Casimir bounds for spins 1 on a square cupola

All 12 sites have spin s = 1. H = Σ J Sᵢ·Sⱼ over 20 bonds:
J = 4 on 1–2, 1–8, 1–9, 2–3, 2–9, 3–4, 3–10, 4–5, 4–10, 5–6, 5–11, 6–7, 6–11, 7–8, 7–12, 8–12
J = 1 on 9–10, 9–12, 10–11, 11–12
Bound E₀, the lowest of its 531,441 energies, by splitting H into solvable pieces.

Bounds are rounded outwards (lower ones down, upper ones up). Gaps, the slack and its shares come from the printed numbers.

If H is a sum of pieces, E₀ is at least the sum of their lowest eigenvalues. S(A) sums the spins on the sites A, so S(A)² = Σ s(s+1) + 2Σ Sᵢ·Sⱼ. Two such spins of sizes a and b, coupled to c (written a ⊗ b → c), have S(A)·S(B) = [c(c+1) − a(a+1) − b(b+1)]/2. Images are under the 8 symmetries generated by (1 2)(3 8)(4 7)(5 6)(10 12) and (1 3 5 7)(2 4 6 8)(9 10 11 12).

Minimizing each bond, E₀ ≥ −16×4×1×(1 + 1) − 4×1×(1 + 1) = −136. That would need S₉·S(1,2,10,12) = −4×2 = −8, below its minimum −5.

A star is a site with some of its neighbours. A linear program shares the couplings among stars:
  0.5 S₉·S(1,2,10,12) ≥ −0.5×1×(4 + 1) = −2.5; likewise S₁₀·S(3,4,9,11), S₁₁·S(5,6,10,12) and S₁₂·S(7,8,9,11)
  2 S₁·S(2,8,9) ≥ −2×1×(3 + 1) = −8 [8 images]
  1.5 S₉·S(1,2) ≥ −1.5×1×(2 + 1) = −4.5; likewise S₁₀·S(3,4), S₁₁·S(5,6) and S₁₂·S(7,8)
Pairs in several pieces get their full J: 2×2 = 4 on 1–2, 1–8; 2 + 1.5 + 0.5 = 4 on 1–9; 2×0.5 = 1 on 9–10 (and pairs equivalent by symmetry). So E₀ ≥ −4×2.5 − 8×8 − 4×4.5 = −92. No weights do better: ⟨Sᵢ·Sⱼ⟩ = −1.5 on 1–2, 1–9, 2–9, 3–4, 3–10, 4–10, 5–6, 5–11, 6–11, 7–8, 7–12, 8–12; −1 on 1–8, 2–3, 4–5, 6–7, 9–10, 9–12, 10–11, 11–12 obeys all such inequalities at this energy. But it makes S(1,2,9)² = 6 + 2×(−3×1.5) = −3, below its minimum 0.

Adding triangles:
  2 S(1,2,9)² ≥ 0; likewise S(3,4,10)², S(5,6,11)² and S(7,8,12)²
  0.5 S₉·S(10,12) ≥ −0.5×1×(2 + 1) = −1.5; likewise S₁₀·S(9,11), S₁₁·S(10,12) and S₁₂·S(9,11)
  4 S₁·S₈ ≥ −4×1×(1 + 1) = −8; likewise S₂·S₃, S₄·S₅ and S₆·S₇
Pairs in several pieces get their full J: 2×0.5 = 1 on 9–10 (and pairs equivalent by symmetry). Subtract the squares' s(s+1) terms, 24×2 = 48. So E₀ ≥ −4×1.5 − 4×8 − 48 = −86. Bicliques such as S(1,12)·S(8,9) gain nothing.

S(A)², S(B)² and S(A)·S(B) commute, so mixed pieces are solvable too, bonded or not:
  −(9/25) S(1,2,9)·S(3,4,10) + (27/200) S(1,2,9)² + (27/200) S(3,4,10)² is least at 3 ⊗ 3 → 6: −(9/25)×9 + (27/200)×12 + (27/200)×12 = 0 [4 images]
  (9/50) S₁·S(4,8,9,10) + (3/100) S(4,8,9,10)² is least at 1 ⊗ 3 → 2: (9/50)×(−4) + (3/100)×12 = −9/25 [8 images]
  −(3/50) S(1,9)·S(3,10,11) + (1/50) S(1,9)² + (1/50) S(3,10,11)² is least at 2 ⊗ 3 → 5: −(3/50)×6 + (1/50)×6 + (1/50)×12 = 0 [8 images]
  (2/3) S₉·S(1,2,10,12) + (1/12) S(1,2,10,12)² is least at 1 ⊗ 4 → 3: (2/3)×(−5) + (1/12)×20 = −5/3 [4 images]
  −(2/75) S(9,11)·S(3,4,10) − (7/300) S(9,11)² + (2/75) S(3,4,10)² is least at 2 ⊗ 1 → 3: −(2/75)×2 − (7/300)×6 + (2/75)×2 = −7/50 [4 images]
  (181/100) S₁·S(2,8,9) + (61/200) S(2,8,9)² is least at 1 ⊗ 2 → 1: (181/100)×(−3) + (61/200)×6 = −18/5 [8 images]
  −(19/100) S₁·S(2,3) + (19/200) S(2,3)² is least at 1 ⊗ 1 → 2: −(19/100)×1 + (19/200)×2 = 0 [8 images]
  −(3/25) S₁·S₅ ≥ −(3/25)×1×1 = −3/25; likewise S₂·S₆, S₃·S₇ and S₄·S₈
  −(39/100) S₁·S₁₂ ≥ −(39/100)×1×1 = −39/100; likewise S₂·S₁₀, S₃·S₉, S₄·S₁₁, S₅·S₁₀, S₆·S₁₂, S₇·S₁₁ and S₈·S₉
Pairs in several pieces get their full J: 2×181/100 + 2×27/100 + 1/6 + 4/75 − 2×19/100 = 4 on 1–2; 61/100 − 3/50 − 19/100 − 9/25 = 0 on 1–3; 2×9/50 − 9/25 = 0 on 1–4; 2×3/50 − 3/25 = 0 on 1–5; 2×181/100 + 2×19/100 + 2×9/50 − 9/25 = 4 on 1–8; 181/100 + 2/3 + 61/100 + 2×27/100 + 9/50 + 3/50 + 4/75 + 2×1/25 = 4 on 1–9; 9/50 + 1/6 + 3/50 + 1/25 − 2/75 − 3/50 − 9/25 = 0 on 1–10; 3/50 − 3/50 = 0 on 1–11; 61/100 + 1/6 + 3/50 − 2/75 − 3/50 − 9/25 − 39/100 = 0 on 1–12; 2×2/3 + 2×3/50 + 2×1/25 − 2×2/75 − 2×3/50 − 9/25 = 1 on 9–10; 2×1/6 − 2×7/150 − 4×3/50 = 0 on 9–11 (and pairs equivalent by symmetry). Subtract the squares' s(s+1) terms, (1148/75)×2 = 2296/75. So E₀ ≥ −8×9/25 − 4×5/3 − 4×7/50 − 8×18/5 − 4×3/25 − 8×39/100 − 2296/75 = −1828/25.

Any state's mean energy bounds E₀ from above. A collinear state with 2, 4, 6, 8, 9, 11 down frustrates 2–9, 3–10, 6–11, 7–12 and gives −12×4 − 4×1 + 4×4 = −36. In a coupled state Sᵢ acts as gᵢS(A) (projection theorem), with g = 1 at first. Joining A to B adds the energy K times the product S(A)·S(B), where K = Σ J gᵢgⱼ over the bonds between them:
  Align S(2,10) to 2: g = 1/2.
  Align S(7,11) to 2: g = 1/2.
  Align S(8,9) to 2: g = 1/2.
  S₁ with S(8,9), 1 ⊗ 2 → 1: product (2 − 2 − 6)/2 = −3, K = 2×4×(1/2) = 4, energy −12; g scales by (2 − 3)/2 = −1/2 and 3/2.
  S₆ with S(7,11), 1 ⊗ 2 → 1: product (2 − 2 − 6)/2 = −3, K = 2×4×(1/2) = 4, energy −12; g scales by (2 − 3)/2 = −1/2 and 3/2.
  S(1,8,9) with S(6,7,11), 1 ⊗ 1 → 2: product (6 − 2 − 2)/2 = 1, K = 4×(3/4)×(3/4) = 2.25, energy 2.25; g scales by 1/2 and 1/2.
  S(2,10) with S₃, 2 ⊗ 1 → 1: product (2 − 6 − 2)/2 = −3, K = 2×4×(1/2) = 4, energy −12; g scales by (6 − 3)/2 = 3/2 and −1/2.
  S(1,6,7,8,9,11) with S₁₂, 2 ⊗ 1 → 1: product (2 − 6 − 2)/2 = −3, K = 2×4×(3/8) + 2×1×(3/8) = 3.75, energy −11.25; g scales by (6 − 3)/2 = 3/2 and −1/2.
  S₄ with S₅, 1 ⊗ 1 → 0: product (0 − 2 − 2)/2 = −2, K = 4, energy −8.
  S(1,6,7,8,9,11,12) with S(2,3,10), 1 ⊗ 1 → 0: product (0 − 2 − 2)/2 = −2, K = 4×(−3/8)×(3/4) + 4×(9/16)×(3/4) + 2×1×(9/16)×(3/4) = 45/32, energy −2.8125.
So E₀ ≤ −3×12 + 2.25 − 11.25 − 8 − 2.8125 = −55.8125, with S = 0.

method | certified E₀ | relative gap to −62.871
20 bonds | ≥ −136.000 | 116%
+ 76 stars | ≥ −92.000 | 46%
+ 4 triangles | ≥ −86.000 | 37%
+ 5 bicliques | ≥ −86.000 | 37%
56 pieces as above | ≥ −73.120 | 16%
best mixed pieces found on pairs, ≤ 6 connected sites, stars or bicliques (<0.1 s) | ≥ −73.057 | 16%
SDP, ⟨O†O⟩ ≥ 0 for O linear in the spins (12 moments, <0.1 s) | ≥ −88.001 | 40%
SDP, O quadratic (321 moments, 0.2 s) | ≥ −65.479 | 4.1%
collinear | ≤ −36.000 | 43%
coupled | ≤ −55.812 | 11%
matrix-product state (80 multiplets kept, S = 0, 1 s) | ≤ −62.871 | 0

Uncertified ⟨Sᵢ·Sⱼ⟩, averaged over images, in the matrix-product state (coupled state in brackets): −0.264 (0.281) on 1–2, −1.523 (−1.625) on 1–8, −0.956 (−0.949) on 1–9, −0.924 (−0.984) on 9–10. The last split's slack, −62.871 + 73.12 = 10.249, divides among its pieces by how far their means in that state (from unrounded correlations) exceed their minima:
piece | mean | minimum | share with images
1.81 S₁·S(2,8,9) + 0.305 S(2,8,9)² | −3.24 | −3.6 | 28%
−0.36 S(1,2,9)·S(3,4,10) + 0.135 S(1,2,9)² + 0.135 S(3,4,10)² | 0.71 | 0 | 28%
−0.39 S₁·S₁₂ | −0.224 | −0.39 | 13%
−0.19 S₁·S(2,3) + 0.095 S(2,3)² | 0.10 | 0 | 8%
(2/3) S₉·S(1,2,10,12) + (1/12) S(1,2,10,12)² | −1.49 | −5/3 | 7%
0.18 S₁·S(4,8,9,10) + 0.03 S(4,8,9,10)² | −0.286 | −0.36 | 6%
−0.06 S(1,9)·S(3,10,11) + 0.02 S(1,9)² + 0.02 S(3,10,11)² | 0.072 | 0 | 6%
−0.12 S₁·S₅ | −0.054 | −0.12 | 3%
−(2/75) S(9,11)·S(3,4,10) − (7/300) S(9,11)² + (2/75) S(3,4,10)² | −0.075 | −0.14 | 3%
Rounding makes the shares total 102%.